An off-centre donor in a parabolic well

The confinement has ω_z = 0.5. In effective atomic units and without spin, H = ½p² + 0.125(z − 4)² − 1/r. Enclose E, the lowest level with L_z = m = 2, in the 3D continuum.

Bounds, including intermediate ones, are rounded outwards (lower ones down, upper ones up). Gaps and percentages come from the printed numbers.

Expanded, H = H₀ − 1/r with H₀ = ½p² + 0.125z² − z + 2. Its spectrum in the sector starts at E₀ = 0.5·0.5 = 0.25.

Dropping the harmonic terms leaves the Coulomb level n = 3, so E ≥ −1/18. Giving 0.27p² to the attraction puts its level n = 3 at −(1/18)/0.54. Then H₀ − 0.27p² starts at 0.25·√0.46 ≥ 0.16955. Together, E ≥ 0.06666. From above, the trial function r² e^(−λr) with nℓ = 3d has ⟨H⟩ = 0.5λ² − (1/3)λ + 2 + 0.25/λ², and λ = 0.94 gives E ≤ 2.41141.

To prove E ≥ ε, show that H − ε has no negative eigenvalue. For a share t of the kinetic energy, write H − ε = [t(p² + λ²)/2 − 1/r] + W. The bracket is diagonal in the Sturmians, which are Coulomb functions with the common exponent λ and ⟨1/r⟩ = 1. Its entries are tλn − 1, with n = radial nodes + ℓ + 1, so only the first few are negative. If W ≥ 0, then W ≥ WP(PWP)⁻¹PW for any projector P (Aronszajn), and with P on a few Sturmians that leaves a finite matrix. For one function φ, with w = ⟨s, Wφ⟩ on each Sturmian s, the determinant changes sign, so that one negative eigenvalue is lifted, if ⟨φ, Wφ⟩ + Σw²/(tλn − 1) < 0. Sturmians left out of a table have w = 0.

Take t = 0.5, λ = 0.6 and ε = 0.08. Then H₀ − 0.25p² starts at 0.25·√0.5 ≥ 0.17677. That is at least ε + tλ²/2 = 0.17, so W ≥ 0. For the single Sturmian φ with nℓ = 3d,
  Wφ = [0.9/r + 1.74 + 0.125z² − z]φ.
The table has each operator's element between s and φ at λ = 1. By scaling, w is their sum with the weights 1.74/0.6 = 2.9, 0.125/0.6³ ≈ 0.57870 and −1/0.6² ≈ −2.7778, plus 0.9 for s = φ.
s (nℓ) | overlap | z² | z | w | tλn − 1 | w²/(tλn − 1)
3d | 3 | 6 | 0 | 13.07 | −0.1 | −1708
4d | −√6/2 | −3√6 | 0 | −7.804 | 0.2 | 304.5
4f | 0 | 0 | 2√6 | −13.61 | 0.2 | 926.2
5d | 0 | 6√21/7 | 0 | 2.273 | 0.5 | 10.33
5f | 0 | 0 | −√3 | 4.811 | 0.5 | 46.29
5g | 0 | 30√7/7 | 0 | 6.562 | 0.5 | 86.12
6d | 0 | −3√14/14 | 0 | −0.4640 | 0.8 | 0.2691
6g | 0 | −3√70/7 | 0 | −2.075 | 0.8 | 5.382
The last column and ⟨φ, Wφ⟩ = 13.07 add up to −320 < 0. That lifts the bracket's only negative entry, so E ≥ 0.08.

Now P takes all Sturmians with n ≤ N. The upper bound is Rayleigh–Ritz's in the same shells, with its own λ, and both are checked in interval arithmetic.
N | functions | λ | t | lower | upper | gap/binding | seconds, given λ
3 | 1 | 0.6 | 0.5 | 0.08 | 2.5 | 41 | 0.01
4 | 3 | 0.7 | 0.37 | 0.107 | 0.88 | 13 | 0.01
5 | 6 | 0.8 | 0.28 | 0.122 | 0.45 | 5.6 | 0.01
7 | 15 | 0.8 | 0.24 | 0.134 | 0.33 | 3.3 | 0.01
9 | 28 | 0.8 | 0.23 | 0.145 | 0.265 | 2.0 | 0.01
12 | 55 | 1 | 0.15 | 0.155 | 0.220 | 1.1 | 0.02
16 | 105 | 1 | 0.13 | 0.167 | 0.203 | 0.61 | 0.03
22 | 210 | 1.5 | 0.056 | 0.177 | 0.1946 | 0.30 | 0.08
30 | 406 | 2 | 0.0296 | 0.1868 | 0.1918 | 0.085 | 0.5
38 | 666 | 2 | 0.028 | 0.1901 | 0.1913 | 0.020 | 0.9
The binding energy obeys 0.0587 ≤ E₀ − E ≤ 0.0599, and relative gaps use its lower end. The earlier lower bounds fall short of the best upper one by 421% (free atom), 212% (shared kinetic energy) and 190% (one-function projection).

Keeping only the lowest angular momenta, at N = 22 and the same λ, with t searched afresh:
max ℓ | its weight in ψ at N = 38 (uncertified) | lower | upper
2 | 0.2894 | 0.02 | 2.4
3 | 0.2851 | 0.07 | 0.82
4 | 0.0492 | 0.099 | 0.39
5 | 0.1245 | 0.122 | 0.32
6 | 0.0622 | 0.125 | 0.30

The best Ritz function's moments (uncertified), with the first trial's in brackets, are ⟨1/r⟩ ≈ 0.0988 (0.313), ⟨x² + y²⟩ ≈ 120 (13.6), ⟨z²⟩ ≈ 16.8 (2.26) and ⟨z⟩ ≈ 3.98 (0).

Other levels, bounded the same way:
sector | level | lower | upper | level − E ≥ | ≤
m = 0 | 1 | 0.082151 | 0.082155 | −0.109149 | −0.107945
m = 1 | 1 | 0.15096 | 0.15121 | −0.04034 | −0.03889

Varying the offset, which leaves E₀ the same:
offset | binding at least | at most
0.4 | 0.07648 | 0.07742
2.4 | 0.0671 | 0.0695
4 | 0.0587 | 0.0599